Blume–Capel model on the hyperkagome lattice, with J₁, J₂, J₂′ and D

The infinite hyperkagome lattice has sites (1,−1,−1), (2,0,−1), (−1,1,−1), (1,0,0), (0,1,0), (−1,2,0), (−1,−1,1), (0,0,1), (2,2,1), (0,−1,2), (2,1,2), (1,2,2), repeated with periods (4,0,0), (0,4,0) and (0,0,4), with metric R² = x² + y² + z². Each site has a spin S = 0 or ±1, and H = Σ J SᵢSⱼ + Σ D Sᵢ², counting each pair once, with couplings labelled by symmetry class.

class | R² | example | pairs per site
1 | 2 | (1,0,0) to (0,1,0) | 2
2 | 6 | (2,0,−1) to (0,1,0) | 2
2′ | 6 | (1,0,0) to (−1,−1,1) | 1

Bound the ground-state energy per site, E₀, for (J₁, J₂, J₂′, D) = (3, −1, −1, 1), (−3, 1, 1, 3), (8, −4, −9, 7) and (5, 4, 3, 7).

With spatial averages Q = ⟨S²⟩ and C = ⟨SᵢSⱼ⟩, the energy per site is E = 2J₁C₁ + 2J₂C₂ + J₂′C₂′ + DQ. An inequality that holds in every state of a small cluster can be averaged over all the cluster's symmetry images. That makes it a linear constraint on these moments in any configuration, periodic or not. Below, a, b, c, … are the values on a cluster's sites, in order, and brackets give the classes of their pairs. Each step adds a constraint that the last optimum violates, and minimizes E again. The steps were picked from a wider search, with the final certificate known.

For (3, −1, −1, 1), E = Q + 6C₁ − 2C₂ − C₂′. Term by term, E ≥ −9 at the moments (Q, C₁, C₂, C₂′) = (0, −1, 1, 1).
On the pair a (2,0,−1), b (0,1,0) [in class 2], the integer N = a−b has ⟨N⟩ = 0 and ⟨N²⟩ = 2Q − 2C₂, so N(N−1) ≥ 0 gives L₁ = Q − C₂ ≥ 0. It was −1 at the last optimum; now linear programming gives E ≥ −8 at (1, −1, 1, 1).
On the triangle a (1,0,0), b (0,1,0), c (−1,−1,1) [ab in class 1; bc in 2; ac in 2′], (a+2b−3c)(a+2b−3c−1) ≥ 0 gives L₂ = 7Q + 2C₁ − 6C₂ − 3C₂′ ≥ 0. It was −4; now E ≥ −20/3 at (1, −1, 1, −1/3).
On (1,0,0), (0,1,0), (0,0,1) [all pairs in class 1], ab + ac + bc ≥ −1 in all 3³ states, so L₃ = 1 + 3C₁ ≥ 0. It was −2; now E ≥ −28/9 at (1, −1/3, 1, 1/9).
On the sites of L₂, ab − ac − bc ≥ −1 in all 3³ states, so L₄ = 1 + C₁ − C₂ − C₂′ ≥ 0. It was −4/9; now E ≥ −8/3 at (2/3, −1/3, 2/3, 0).
The certificate is E + 8/3 = L₁ + (5/3)L₃ + L₄, in which no term is negative. From above, a search of periodic cells suggests S = −1 where x + 2y ≡ 0, 3 mod 4; otherwise S = +1 (12-site cell). Per cell SᵢSⱼ sums to −8 over 24, 24 over 24 and −4 over 12 pairs, and the moments are (1, −1/3, 1, −1/3), so E₀ = −8/3.
Relative to the ordering energy (a uniformly random configuration’s energy minus this one’s), 2/3 + 8/3 = 10/3, the gap went 190%, 160%, 120%, 13%, 0, and dropping one constraint reopens it to 5.7% (L₁), 100% (L₃) or 13% (L₄).

For (−3, 1, 1, 3), E = 3Q − 6C₁ + 2C₂ + C₂′. With L₁ to L₄, E ≥ −9 at (0, 1, −1, −1).
On (1,0,0), (0,1,0) [in class 1], (b−a)(b−a−1) ≥ 0 gives L₅ = Q − C₁ ≥ 0. It was −1; now E ≥ −6 at (1, 1, −1, −1).
On (2,0,−1), (1,0,0), (0,1,0) [ab, bc in 1; ac in 2], (2b−a−c)(2b−a−c−1) ≥ 0 gives L₆ = 3Q − 4C₁ + C₂ ≥ 0. It was −2; now E ≥ −3 at (1, 1/2, −1, −1).
On the sites of L₆, a² + b² − 2ab + ac − bc ≥ 0 in all 3³ states, so L₇ = 2Q − 3C₁ + C₂ ≥ 0. It was −1/2; now E ≥ −2 at (1, 1, 1, −1).
On (1,−1,−1), (1,0,0), (0,1,0) [ab, bc in 1; ac in 2′], −ab + ac − bc ≥ −1 in all 3³ states, so L₈ = 1 − 2C₁ + C₂′ ≥ 0. It was −2; now E ≥ −3/2 at (1/2, 0, −1, −1).
On (1,0,0), (−1,−1,1) [in class 2′], a² + b² + 2ab ≥ 0 in all 3² states, so L₉ = Q + C₂′ ≥ 0. It was −1/2; now E ≥ −10/7 at (5/7, 1/7, −1, −5/7).
On the sites of L₆, −ab + ac − bc ≥ −1 in all 3³ states, so L₁₀ = 1 − 2C₁ + C₂ ≥ 0. It was −2/7; now E ≥ −6/5 at (3/5, 1/5, −3/5, −3/5).
On a (−1,1,−1), b (1,0,0), c (0,1,0), d (−1,−1,1), e (0,0,1), add these lines, whose means follow the arrows:
  3c² + 2b² + a² + d² + e² → 8Q
  −3de − 4(bc + ce) − 5ac → −16C₁
  4ab + 2cd → 6C₂
  2(ae + bd) → 4C₂′
Over 3⁵ states the least sum is −2, so L₁₁ = 1 + 4Q − 8C₁ + 3C₂ + 2C₂′ ≥ 0. It was −6/5; now E ≥ −3/4 at (3/4, 1/2, 0, 0).
The certificate is E + 3/4 = (3/4)L₇ + (1/4)L₈ + (1/8)L₁₀ + (3/8)L₁₁. Take S = 0 where x − y + z ≡ 3, 7 mod 8; S = −1 for 1; otherwise S = +1 (24-site cell). Per cell SᵢSⱼ sums to 24 over 48, 0 over 48 and 0 over 24 pairs, which matches the optimum, so E₀ = −3/4.
Relative to the ordering energy, 2 + 3/4 = 11/4, the gap went 300%, 191%, 82%, 45%, 27%, 25%, 16%, 0, and dropping one constraint reopens it to 3.9% (L₇), 9.1% (L₈), 1.8% (L₁₀) or 16% (L₁₁). For general couplings the multipliers are (D − 4J₁ − 8J₂ − 4J₂′)/4 on L₇, (−4J₁ − 8J₂ − D)/4 on L₈, (8J₂ − 4J₁ − 4J₂′ − 5D)/8 on L₁₀ and (4J₁ + 8J₂ + 4J₂′ + D)/8 on L₁₁. Varying J₂′ alone, the proof holds for 1/4 ≤ J₂′ ≤ 5/4. Below 1/4 the structure is beaten by S = −1 everywhere, with moments (1, 1, 1, 1).

For (8, −4, −9, 7), E = 7Q + 16C₁ − 8C₂ − 9C₂′. With L₁ to L₁₁, E ≥ −10 at (5/21, −1/3, −1/3, 1).
On the sites of L₉, (a−b)(a−b−1) ≥ 0 gives L₁₂ = Q − C₂′ ≥ 0. It was −16/21; now E ≥ −118/15 at (7/15, −1/3, 1/5, 7/15).
On the sites of L₂, (a+b−2c)(a+b−2c−1) ≥ 0 gives L₁₃ = 3Q + C₁ − 2C₂ − 2C₂′ ≥ 0. It was −4/15; now E ≥ −22/3 at (5/9, −1/3, 1/9, 5/9).
On the sites of L₂, (2a+b−3c)(2a+b−3c−1) ≥ 0 gives L₁₄ = 7Q + 2C₁ − 3C₂ − 6C₂′ ≥ 0. It was −4/9; now E ≥ −194/27 at (5/9, −1/3, 7/27, 11/27).
On the sites of L₁₁, add:
  3b² + c² + d² + e² → 6Q
  4(bc + be) + 2ce − 2de → 8C₁
  −ab − 3cd → −4C₂
  −ae − 4bd → −5C₂′
Over 3⁵ states the least sum is −1, so L₁₅ = 1 + 6Q + 8C₁ − 4C₂ − 5C₂′ ≥ 0. It was −38/27; now E ≥ −118/21 at (5/7, −1/3, 5/7, −1/21).
On a (−1,1,−1), b (1,0,0), c (0,1,0), d (−1,2,0), e (0,0,1), add:
  2(a² + c² + e²) + b² + d² → 8Q
  4(ad + be) + 3(bc + cd) + 2(ac + ce) → 18C₁
  −2(ab + de) → −4C₂
  −4ae → −4C₂′
Over 3⁵ states the least sum is −2, so L₁₆ = 1 + 4Q + 9C₁ − 2C₂ − 2C₂′ ≥ 0. It was −10/21; now E ≥ −11/2 at (5/6, −1/3, 0, 2/3).
The certificate is E + 11/2 = (3/4)L₃ + (7/2)L₄ + L₁₅ + (1/4)L₁₆. Take S = 0 where x + 2y ≡ 3 mod 4; S = +1 for 2; otherwise S = −1 (12-site cell). Per cell SᵢSⱼ sums to −8 over 24, 0 over 24 and 8 over 12 pairs, which matches the optimum, so E₀ = −11/2.
Relative to the ordering energy, 14/3 + 11/2 = 61/6, the gap went 44%, 23%, 18%, 17%, 1.2%, 0, and dropping one constraint reopens it to 0.78% (L₃), 14% (L₄), 3.7% (L₁₅) or 1.2% (L₁₆). As Q = 5/6 − (7/12)L₃ − (1/2)L₄ + (1/4)L₁₆, any configuration within ε of E₀ has 5/6 − (7/9)ε ≤ Q ≤ 5/6 + ε.

For (5, 4, 3, 7), E = 7Q + 10C₁ + 8C₂ + 3C₂′. With L₁ to L₁₆, E ≥ −34/3 at (0, −1/3, −1, 0).
On the sites of L₅, b² + ab ≥ 0 in all 3² states, so L₁₇ = Q + C₁ ≥ 0. It was −1/3; now E ≥ −10 at (1/3, −1/3, −1, −1/3).
On the sites of L₆, a² + c² + ab + 2ac + bc ≥ 0 in all 3³ states, so L₁₈ = Q + C₁ + C₂ ≥ 0. It was −1; now E ≥ −14/3 at (1, −1/3, −2/3, −1).
On the sites of L₆, ab + ac + bc ≥ −1 in all 3³ states, so L₁₉ = 1 + 2C₁ + C₂ ≥ 0. It was −1/3; now E ≥ −4 at (1, 0, −1, −1).
On the sites of L₂, b² + c² + ab + ac + 2bc ≥ 0 in all 3³ states, so L₂₀ = 2Q + C₁ + 2C₂ + C₂′ ≥ 0. It was −1; now E ≥ −7/3 at (2/3, −1/3, −1/3, −1/3).
On a (1,−1,−1), b (2,0,−1), c (1,0,0), d (0,1,0), e (−1,−1,1), f (0,0,1), add:
  6d² + 3(a² + f²) + 2c² + b² + e² → 16Q
  6cd + 4(ac + cf + df) + 2bc + ab + ef → 22C₁
  6af + 4(bd + de) → 14C₂
  4ad + 2ce → 6C₂′
Over 3⁶ states the least sum is 0, so L₂₁ = 8Q + 11C₁ + 7C₂ + 3C₂′ ≥ 0. It was −5/3; now E ≥ −3/2 at (7/8, −1/8, −3/4, −1/8).
On the sites of L₂₁, add:
  4d² + a² + f² → 6Q
  4cd + 2(ab + bc + df + ef) + ac + cf → 14C₁
  4(bd + de) + 2af → 10C₂
  2(ad + ce) → 4C₂′
Over 3⁶ states the least sum is −4, so L₂₂ = 2 + 3Q + 7C₁ + 5C₂ + 2C₂′ ≥ 0. It was −1/4; now E ≥ −4/3 at (7/9, −1/9, −2/3, −1/9).
The certificate is E + 4/3 = L₁₈ + (2/3)L₂₀ + (1/3)L₂₁ + (2/3)L₂₂. Take S = 0 at (3,2,−8), (0,0,−7), (3,1,−5), (1,0,−4), (2,2,−3), (0,3,−2), (3,2,0), (0,0,1), (2,1,2), (1,3,3), (2,2,5), (0,3,6), (3,1,7), (1,0,8), (2,1,10), (1,3,11); S = −1 at (0,1,−8), (2,1,−6), (1,2,−6), (0,3,−6), (0,1,−4), (0,0,−3), (2,1,−2), (1,2,−2), (1,0,0), (0,1,0), (2,2,1), (1,2,2), (1,0,4), (0,1,4), (3,2,4), (1,2,6), (1,3,7), (0,1,8), (3,2,8), (1,2,10), (0,3,10), (3,1,11); otherwise S = +1, with periods (4,0,0), (0,4,0), (0,0,20) (60-site cell). Per cell SᵢSⱼ sums to −8 over 120, −80 over 120 and −4 over 60 pairs, and the moments are (11/15, −1/15, −2/3, −1/15), so −4/3 ≤ E₀ ≤ −16/15. The gap, (1/3)·(4/15) + (2/3)·(4/15) = 4/15, comes from L₂₁ = 4/15 and L₂₂ = 4/15. The search did not close it.
Relative to the ordering energy, 14/3 + 16/15 = 86/15, the gap went 179%, 156%, 63%, 51%, 22%, 7.6%, 4.7%, and dropping one constraint widens it to 7.6% (L₁₈), 9.9% (L₂₀), 16% (L₂₁) or 7.6% (L₂₂). The simpler choice of S = −1 at (0,1,0), (0,0,1), (2,1,2), (1,2,2), (0,3,2), (3,1,3); otherwise S = +1, with periods (4,0,0), (0,4,0), (0,0,4) (12-site cell) has moments (1, 0, −1, 0), so the certificate's nonzero term is L₂₁ = 1, and it lies (1/3)·1 = 1/3 above the lower bound.

The searches whose results were kept took 1 s.